Partition function of an Ising spin glass on the Chvátal graph

Spins σ = ±1 on sites a to l have H = −ΣJσσ′ over 24 bonds.
J = 1: ab, ae, aj, bc, bf, cd, cg, ci, de, dh, dj, ei, fk, gl, hi, hl, jk
J = −1: ag, bh, ef, fl, gk, ik, jl
Bound ln Z at kT = 2.

Bounds are rounded outwards (lower ones down, upper ones up), and the gaps between them come from the printed numbers.

As a trial state, keep only the tree ag, bf, cd, ci, ei, fl, gk, gl, hi, hl, jk. Correlations multiply along it, with t = tanh(1/2) = 0.4621, so the other bonds' J⟨σσ⟩ are: ab via glf, t⁴; ae via glhi, −t⁵; aj via gk, t³; bc via flhi, −t⁵; bh via fl, t³; cg via ihl, t⁴; de via ci, t³; dh via ci, t³; dj via cihlgk, −t⁷; ef via ihl, t⁴; fk via lg, t³; ik via hlg, t⁴; jl via kg, t³. Gibbs–Bogoliubov adds (6t³ + 4t⁴ − 2t⁵ − t⁷)/T to 12 ln 2 + 11 ln cosh(1/2), so ln Z ≥ 10.002. Retuning the tree's correlations gives 10.736, with gl moving most, to 0.95.

If a random tree contains each bond with probability ρ, then H is the mean of tree models with couplings J/ρ, and convexity bounds ln Z from above. With the three trees
aj, bf, ci, de, dh, fk, gl, hl, ik, jk, jl
ab, ae, ag, bh, cg, dh, dj, ef, gk, gl, hi
ab, ag, bc, cd, de, dj, ef, ei, fl, hl, jk
equally likely, ln Z ≤ 12 ln 2 + 6 ln cosh(3/4) + 5 ln cosh(3/2) ≤ 14.145. Over all 423,360 spanning trees, ρ is the effective resistance: 19/42 on ci, dh, gk, jl; about 0.46 on ag, aj, bc, bh, de, ei, fk, fl; 16/35 on cd, gl, hi, jk; 155/336 on ab, ae, bf, ef; 261/560 on cg, dj, hl, ik. The unrounded values give 13.870.

Any n sites can hold Σρ ≤ n − 1, and within that limit the best ρ evens out |J|/ρ. The densest part is the whole graph, with Σ|J| = 24 for eleven tree bonds. So ln Z ≤ 12 ln 2 + 11 ln cosh(12/11) ≤ 13.870, whatever the signs.

Splitting Z by the relative signs of some spins merges them into one, which feels the sum of their fields. Each line bounds one branch's ln Z with its own best ρ, after any constant ΣJσσ′/T among the merged spins.
c = h: field 2d + g + 2i + l; 11 ln 2 + 9 ln cosh(10/9) + ln cosh(1) ≤ 12.7461
c = −h: field 2b + g − l; 11 ln 2 + 10 ln cosh(1) ≤ 11.9625
c = h = j: field a + 3d + g + 2i + k; 10 ln 2 + ln cosh(3/2) + 5 ln cosh(11/10) + 3 ln cosh(1) ≤ 11.648
c = h = −j: field −a + d + g + 2i − k + 2l; 10 ln 2 + 7 ln cosh(8/7) + 2 ln cosh(1) ≤ 11.625
c = −h = j: field a + 2b + d + g + k − 2l; 10 ln 2 + 6 ln cosh(7/6) + 3 ln cosh(1) ≤ 11.630
c = −h = −j: field −a + 2b − d + g − k; 10 ln 2 + 9 ln cosh(1) ≤ 10.836
c = h = j = g: field 3d + 2i + l; 1/2 + 9 ln 2 + ln cosh(3/2) + 2 ln cosh(1) + 3 ln cosh(5/6) + 2 ln cosh(3/4) ≤ 9.918
c = h = j = −g: field 2a + 3d + 2i + 2k − l; −1/2 + 9 ln 2 + ln cosh(3/2) + 4 ln cosh(5/4) + 3 ln cosh(1) ≤ 10.439
c = h = −j = g: field −2a + d + 2i − 2k + 3l; 1/2 + 9 ln 2 + ln cosh(3/2) + 2 ln cosh(5/4) + 3 ln cosh(7/6) + 2 ln cosh(1) ≤ 11.432
c = h = −j = −g: field d + 2i + l; −1/2 + 9 ln 2 + ln cosh(1) + 5 ln cosh(4/5) + 2 ln cosh(3/4) ≤ 8.143
c = −h = j = g: field 2b + d − l; 1/2 + 9 ln 2 + ln cosh(1) + 5 ln cosh(4/5) + 2 ln cosh(3/4) ≤ 9.143
c = −h = j = −g: field 2a + 2b + d + 2k − 3l; −1/2 + 9 ln 2 + ln cosh(3/2) + 4 ln cosh(5/4) + 3 ln cosh(1) ≤ 10.439
c = −h = −j = g: field −2a + 2b − d − 2k + l; 1/2 + 9 ln 2 + 2 ln cosh(5/4) + 6 ln cosh(1) ≤ 10.613
c = −h = −j = −g: field 2b − d − l; −1/2 + 9 ln 2 + ln cosh(1) + 5 ln cosh(4/5) + 2 ln cosh(3/4) ≤ 8.143
The table sums Z over these branches and those of further splits, giving each its own retuned tree for the lower bound. The spins are picked greedily for the upper bound, in an untimed search. Gaps are relative to ln Z − 12 ln 2, which by enumeration is 3.061.
spins merged | ln Z ≥ | ln Z ≤ | gap | time
ch | 10.853 | 13.123 | 74% | 0.09 s
chj | 11.067 | 12.873 | 59% | 0.2 s
chjg | 11.133 | 12.379 | 41% | 0.3 s
chjge | 11.259 | 12.169 | 30% | 0.5 s
chjgek | 11.299 | 11.698 | 13% | 0.9 s
chjgekb | 11.356 | 11.467 | 3.6% | 1 s
chjgekbf | 11.378 | 11.379 | 0.033% | 0.2 s

Of 17 rings of 4 bonds, abcg, abfe, bcdh, bcih and dhlj are frustrated; of 44 rings of 5 bonds, 25 are frustrated. Enumeration gives the levels −18 (×2), −14 (×28), −10 (×166), −6 (×598), … and ln Z = 11.379. Bethe's choice ρ = 1 gives 11.201, which the bounds already show to be too low. At other temperatures, without branching, ln Z is bounded as follows.
T | tree ≥ | exact | reweighted ≤
8 | 8.40 | 8.51 | 8.73
4 | 8.69 | 9.08 | 9.88
1 | 18.83 | 18.94 | 24.84
1/2 | 36.69 | 36.70 | 48.70